A rational local energy for a sum of exponentials

(a) A particle in three dimensions has H = −∇² + V with V = −20e^(−r) − 2e^(−3r) (ħ²/2m = 1). E₀ is its lowest energy. Bound E₀ by Barta's inequality, with a polynomial factor in the positive function, and by a trial state.
(b) As in (a), with V = −20e^(−r) − 6e^(−3r).
(c) As in (a), with V = −20e^(−r) − 10e^(−3r).

Bounds are rounded outwards (lower ones down, upper ones up). Gaps and percentages come from the rounded numbers as printed.

(a) The ground state has no node, so work among s states. On u = rψ, with u(0) = 0, H acts as −u″ + Vu. Put z = 1 − e^(−r) ∈ (0, 1), so that z′ = 1 − z and V = −22 + 26z − 6z² + 2z³.

If u > 0 and U = Hu/u, the energy of any gu is ∫u²(g′² + Ug²), so E₀ ≥ inf U.

Take u = φ = z e^(−r). Then
  u′/φ = 1/z − 2
  u″/φ = 4 − 3/z
  U = 3/z − 26 + 26z − 6z² + 2z³
  z(U + 9) = 3 − 17z + 26z² − 6z³ + 2z⁴ = 2(z² − 3z/2 + 2/5)² + (199/10)(z − 73/199)² + 21/9950 ≥ 0
so E₀ ≥ −9.

Take u = (1 + 5z/2)φ with φ = z e^(−2r). Then
  u′/φ = 1/z + 2 − 10z
  u″/φ = 40z − 26
  U = (4 − 69z + 59z² − 13z³ + 5z⁴)/(1 + 5z/2)
  (2 + 5z)(U + 38/5) = 116/5 − 100z + 118z² − 26z³ + 10z⁴ = 10(z² − 13z/10 + 2/5)² + (931/10)(z − 64/133)² + 4/95 ≥ 0
so E₀ ≥ −38/5 = −7.6.

Upper bound, from the last function. Averaging over the normalized φ², ⟨zⁿ⁺¹⟩/⟨zⁿ⟩ = (n + 3)/(n + 7), so ⟨1/z²⟩ = 15, ⟨1/z⟩ = 3, ⟨z⟩ = 3/7, ⟨z²⟩ = 3/14, ⟨z³⟩ = 5/42, ⟨z⁴⟩ = 1/14 and ⟨z⁵⟩ = 1/22. Then
  norm = ⟨1 + 5z + 25z²/4⟩ = 1 + 15/7 + 75/56 = 251/56
  kinetic = ⟨1/z² + 4/z − 16 − 40z + 100z²⟩ = 15 + 12 − 16 − 120/7 + 150/7 = 107/7
  potential = ⟨−22 − 84z − 27z²/2 + 269z³/2 − 55z⁴/2 + 25z⁵/2⟩ = −22 − 36 − 81/28 + 1345/84 − 55/28 + 25/44 = −10690/231
and E₀ ≤ (107/7 − 10690/231)/(251/56) = −57272/8283 < −6.914.

So −7.600 ≤ E₀ ≤ −6.914, a gap of 9.9% of the binding energy. Numerically (uncertified) E₀ ≈ −6.9496. On the same scale the lower bounds −9.000 and −7.600 miss it by 30% and 9.4%, and the upper by 0.51%.

(b) Put z = 1 − e^(−r) ∈ (0, 1), so that z′ = 1 − z and V = −26 + 38z − 18z² + 6z³.

Take u = φ = z e^(−2r). Then
  u′/φ = 1/z − 3
  u″/φ = 9 − 5/z
  U = 5/z − 35 + 38z − 18z² + 6z³
  z(U + 10) = 5 − 25z + 38z² − 18z³ + 6z⁴ = (z − 1/2)²[6(z − 1)² + 6] + (25/2)(z − 2/5)² ≥ 0
so E₀ ≥ −10.

Take u = (1 + 5z/2)φ with φ = z e^(−2r). Then
  u′/φ = 1/z + 2 − 10z
  u″/φ = 40z − 26
  U = (−67z + 77z² − 39z³ + 15z⁴)/(1 + 5z/2)
  (2 + 5z)(U + 208/25) = 416/25 − 462z/5 + 154z² − 78z³ + 30z⁴ = (z − 2/5)²[30(z − 9/10)² + 4733/60] + (169/60)(z − 14/65)² ≥ 0
so E₀ ≥ −208/25 = −8.32.

Upper bound, from the last function. Averaging over the normalized φ², ⟨zⁿ⁺¹⟩/⟨zⁿ⟩ = (n + 3)/(n + 7), so ⟨1/z²⟩ = 15, ⟨1/z⟩ = 3, ⟨z⟩ = 3/7, ⟨z²⟩ = 3/14, ⟨z³⟩ = 5/42, ⟨z⁴⟩ = 1/14 and ⟨z⁵⟩ = 1/22. Then
  norm = ⟨1 + 5z + 25z²/4⟩ = 1 + 15/7 + 75/56 = 251/56
  kinetic = ⟨1/z² + 4/z − 16 − 40z + 100z²⟩ = 15 + 12 − 16 − 120/7 + 150/7 = 107/7
  potential = ⟨−26 − 92z + 19z²/2 + 307z³/2 − 165z⁴/2 + 75z⁵/2⟩ = −26 − 276/7 + 57/28 + 1535/84 − 165/28 + 75/44 = −11390/231
and E₀ ≤ (107/7 − 11390/231)/(251/56) = −62872/8283 < −7.59.

So −8.32 ≤ E₀ ≤ −7.59, a gap of 9.5% of the binding energy. Numerically (uncertified) E₀ ≈ −7.649. On the same scale the lower bounds −10.00 and −8.32 miss it by 31% and 8.8%, and the upper by 0.77%.

(c) Put z = 1 − e^(−r) ∈ (0, 1), so that z′ = 1 − z and V = −30 + 50z − 30z² + 10z³.

Take u = φ = z e^(−2r). Then
  u′/φ = 1/z − 3
  u″/φ = 9 − 5/z
  U = 5/z − 39 + 50z − 30z² + 10z³
  z(U + 32/3) = 5 − 85z/3 + 50z² − 30z³ + 10z⁴ = 10(z² − 3z/2 + 9/20)² + (37/2)(z − 89/222)² + 11/6660 ≥ 0
so E₀ ≥ −32/3 > −10.67.

Take u = (1 + 3z)φ with φ = z e^(−5r/2). Then
  u′/φ = 1/z + 5/2 − 27z/2
  u″/φ = 243z/4 − 143/4
  U = (23/4 − 403z/4 + 120z² − 80z³ + 30z⁴)/(1 + 3z)
  (1 + 3z)(U + 73/8) = 119/8 − 587z/8 + 120z² − 80z³ + 30z⁴ = (z − 1/2)²[30(z − 5/6)² + 1493/48] + (169/16)(z − 11/26)² ≥ 0
so E₀ ≥ −73/8 > −9.13.

Upper bound, from the last function. Averaging over the normalized φ², ⟨zⁿ⁺¹⟩/⟨zⁿ⟩ = (n + 3)/(n + 8), so ⟨1/z²⟩ = 21, ⟨1/z⟩ = 7/2, ⟨z⟩ = 3/8, ⟨z²⟩ = 1/6, ⟨z³⟩ = 1/12, ⟨z⁴⟩ = 1/22 and ⟨z⁵⟩ = 7/264. Then
  norm = ⟨1 + 6z + 9z²⟩ = 1 + 9/4 + 3/2 = 19/4
  kinetic = ⟨1/z² + 5/z − 83/4 − 135z/2 + 729z²/4⟩ = 21 + 35/2 − 83/4 − 405/16 + 243/8 = 365/16
  potential = ⟨−30 − 130z + 280z³ − 210z⁴ + 90z⁵⟩ = −30 − 195/4 + 70/3 − 105/11 + 105/44 = −2065/33
and E₀ ≤ (365/16 − 2065/33)/(19/4) = −1105/132 < −8.37.

So −9.13 ≤ E₀ ≤ −8.37, a gap of 9.0% of the binding energy. Numerically (uncertified) E₀ ≈ −8.413. On the same scale the lower bounds −10.67 and −9.13 miss it by 27% and 8.5%, and the upper by 0.51%.